The best order of 7 unequal parallel dipoles in a linear harmonic trap

7 classical particles move on the x axis: 5 of kind A (moment q = 1, trap energy 0.5x²) and 2 of kind B (moment q = 3, trap energy 1.5x²). A pair at distance r adds qq′/r³. Find the order in the ground state, and enclose its energy E₀.

Bounds, including the cost of other orders, are rounded outwards (lower ones down, upper ones up), and the closest rival's energy down and its slack up. Percentages come from the printed bounds.

Clusters first. Write each trap energy as kx²/2. The k total 11, so Lagrange's identity bounds the trap energy below by Σ_pairs kk′r²/22, and each pair can be minimized alone.
pair | number | energy | best r | minimum
AA | 10 | (1/22)r² + 1/r³ | 2.012 | 0.3068
AB | 10 | (3/22)r² + 3/r³ | 2.012 | 0.9203
BB | 1 | (9/22)r² + 9/r³ | 2.012 | 2.7610
So E₀ ≥ 15.03. The sum of a triple's three such pair energies has the minimum (certified as below) AAA 1.215 (×10), ABA 2.522 (×20), ABB 5.598 (×5). Each pair lies in 5 triples, and dividing the total by 5 gives E₀ ≥ 18.11. The 35 clusters of 4, divided by 10, give 21.60. The 21 clusters of 5, divided by 10, give 24.90.

In a fixed order each pair energy is convex in x′ − x, so it lies above its tangent at trial positions, a constant force 3qq′/r⁴. The particles then decouple. With G the net force on one from the others, minimizing kx²/2 − Gx gives E ≥ E_trial − Σ (kx − G)²/(2k) for that whole order. Take AAABBAA at −3.37, −2.37, −1.48, −0.38, 0.99, 2.17, 3.19. For each later particle, a row gives the distance, the pair energy and the force on that particle.
A₁ | 1, 1, 3 | 1.89, 0.14812, 0.235 | 2.99, 0.11223, 0.113 | 4.36, 0.0362, 0.025 | 5.54, 0.00588, 0.003 | 6.56, 0.00354, 0.002
A₂ | 0.89, 1.4185, 4.781 | 1.99, 0.38068, 0.574 | 3.36, 0.07909, 0.071 | 4.54, 0.01069, 0.007 | 5.56, 0.00582, 0.003
A₃ | 1.1, 2.25394, 6.147 | 2.47, 0.19908, 0.242 | 3.65, 0.02056, 0.017 | 4.67, 0.00982, 0.006
B₄ | 1.37, 3.5001, 7.664 | 2.55, 0.18093, 0.213 | 3.57, 0.06594, 0.055
B₅ | 1.18, 1.82589, 4.642 | 2.2, 0.28174, 0.384
A₆ | 1.02, 0.94232, 2.772
particle | G | kx | slack
A₁ | −3.378 | −3.37 | 3.2×10⁻⁵
A₂ | −2.436 | −2.37 | 0.0022
A₃ | −1.396 | −1.48 | 0.0035
B₄ | −1.098 | −1.14 | 0.00029
B₅ | 2.976 | 2.97 | 6.0×10⁻⁶
A₆ | 2.11 | 2.17 | 0.0018
A₇ | 3.222 | 3.19 | 0.00051
The rows' pair energies sum to 1.30597 + 1.89478 + 2.4834 + 3.74697 + 2.10763 + 0.94232, and the trap adds 18.71135. The minimum for AAABBAA is therefore in [31.1840, 31.1925].

trial for AAABBAA | lower | upper | gap/E₀
equal spacing 1.1 from −3.5, matched to the equilibrium | −17 | 34 | 164%
equilibrium rounded to 0.1 | 30.84 | 31.22 | 1.2%
equilibrium rounded to 0.01 | 31.1840 | 31.1925 | 0.027%
equilibrium rounded to 0.001 | 31.19196 | 31.19217 | 0.00067%
Measured from the final upper bound, the cluster bounds leave 52%, 42%, 31% and 20%.

The closest rival, AABABAA, taken at −3.25, −2.23, −1.06, 0, 1.06, 2.23, 3.25, has the unbalanced forces 0.029, −0.01, −0.194, 0, 0.194, 0.01, −0.029, so it can't go below its energy less its slack, 31.599 − 0.014 = 31.585. Certifying all 12 orders (up to reflection) at their equilibria, in interval arithmetic, took 0.02 s.
rank | order | spacings | E, at least
1 | AAABBAA | 1.00, 0.89, 1.10, 1.37, 1.18, 1.02 | 31.19215
2 | AABABAA | 1.02, 1.17, 1.06, 1.06, 1.17, 1.02 | 31.598
3 | AAABABA | 1.00, 0.89, 1.09, 1.06, 1.08, 1.33 | 32.30
4 | AAAABBA | 0.99, 0.87, 0.83, 1.06, 1.39, 1.34 | 32.52
5 | AABAABA | 1.01, 1.16, 1.04, 0.81, 1.06, 1.32 | 33.05
6 | AAAABAB | 0.98, 0.87, 0.83, 1.05, 1.07, 1.12 | 34.45
7 | AAABAAB | 0.99, 0.88, 1.08, 1.04, 0.82, 1.10 | 34.57
8 | ABAAABA | 1.32, 1.05, 0.79, 0.79, 1.05, 1.32 | 34.63
9 | AAAAABB | 0.98, 0.86, 0.81, 0.80, 1.03, 1.43 | 35.25
10 | AABAAAB | 1.01, 1.15, 1.03, 0.79, 0.80, 1.09 | 35.45
11 | ABAAAAB | 1.31, 1.04, 0.78, 0.78, 0.80, 1.08 | 37.11
12 | BAAAAAB | 1.07, 0.79, 0.77, 0.77, 0.79, 1.07 | 39.66
The first equilibrium's energy is at most 31.19216. So 31.19215 ≤ E₀ ≤ 31.19216, and the ground state is AAABBAA. Any inequivalent order costs at least 0.40 more, about 1.3% of E₀.